Two spin-½ fermions in a box, in one dimension

Two spin-½ fermions (ħ = m = 1) move in the continuum between hard walls at x = ±8. They have the Rydberg-dressed repulsion w(r) = 0.5/[1 + (r/2)⁶]. E is the lowest singlet, and E′ the lowest triplet.

Bounds, including those on one-particle levels, are rounded outwards (lower ones down, upper ones up). Gaps come from the printed numbers.

The lowest one-particle levels are:
orbital | free wavenumber | energy | certified at least
1 | (1/16)π | 0.019 | 0.019
2 | (1/8)π | 0.077 | 0.077
3 | (3/16)π | 0.173 | 0.173
4 | (1/4)π | 0.308 | 0.308
5 | (5/16)π | 0.482 | 0.481
Dropping w gives E ≥ 2 × 0.019 = 0.038.

A preliminary trial state gives E ≤ 0.11. Bazley's inequality w ≥ P[P(w + c)⁻¹P]⁻¹P − c holds for any projection P and shift c > 0. If P keeps the orbital products with energy under the cutoff 0.11 + c, all others stay at or above 0.11, and a finite matrix gives the bound. For the orbitals (1,1) alone, ⟨w⟩ ≈ 0.187 would become 1/10.40 − 0.05 ≈ 0.046 at c = 0.05. The cutoff 0.16 keeps (1,1), (1,2) and (2,2), where 1/(w + 0.05) ≈ [[10.398, 0, −4.826], [0, 8.132, 0], [−4.826, 0, 12.277]]. From unrounded entries and orbital energies, H becomes [[0.106, 0, 0.046], [0, 0.169, 0], [0.046, 0, 0.204]], which gives 0.087. The best trial state's main configurations in the first eight orbitals have these uncertified weights.
orbitals | energy | in that matrix's lowest state | in the best trial state
(1,1) | 2 × 0.019 = 0.038 | 0.8630 | 0.6355
(2,2) | 2 × 0.077 = 0.154 | 0.1370 | 0.2481
(1,3) | 0.019 + 0.173 = 0.192 | left out | 0.1040
(3,3) | 2 × 0.173 = 0.346 | left out | 0.0071
(2,4) | 0.077 + 0.308 = 0.385 | left out | 0.0041
(4,4) | 2 × 0.308 = 0.616 | left out | 0.0007
(3,5) | 0.173 + 0.481 = 0.654 | left out | 0.0004
all others | – | under 0.0005 | 0.0001

Rayleigh–Ritz gives upper bounds, and gaps are relative to w's effect, 0.0678.
c | cutoff | states | lower | upper | gap | time
0.05 | 0.16 | 3 | 0.087 | 0.154 | 99% | 20 ms
0.3 | 0.41 | 8 | 0.1048 | 0.1067 | 2.8% | 20 ms
1 | 1.11 | 21 | 0.10570 | 0.10592 | 0.32% | 20 ms
3 | 3.11 | 61 | 0.105825 | 0.105888 | 0.093% | 30 ms
10 | 10.11 | 203 | 0.1058392 | 0.1058401 | 0.0013% | 50 ms
At the fixed cutoff 3.11, c = 0.15 gives 0.105361, c = 1.5 gives 0.105772, c = 3 gives 0.105825 and c = 3.3 gives only the omitted states' 3.11 − 3.3 = −0.19. Altogether 0.1058392 ≤ E ≤ 0.1058401.

The same method encloses the other state.
state | bound without w | main orbitals and weight | lower | upper | minus E
lowest triplet | 0.096 | (1,2), 98% | 0.110418 | 0.110432 | [0.0045779, 0.0045928]

Other repulsions give:
w | E | E′ − E
0.05/[1 + (r/2)⁶] | [0.05525, 0.05526] | [0.04316, 0.04318]
0.125/[1 + (r/2)⁶] | [0.07344, 0.07345] | [0.02767, 0.02769]
0.25/[1 + (r/2)⁶] | [0.09095, 0.09096] | [0.01390, 0.01392]
0.75/[1 + (r/2)⁶] | [0.11250, 0.11251] | [0.00190, 0.00193]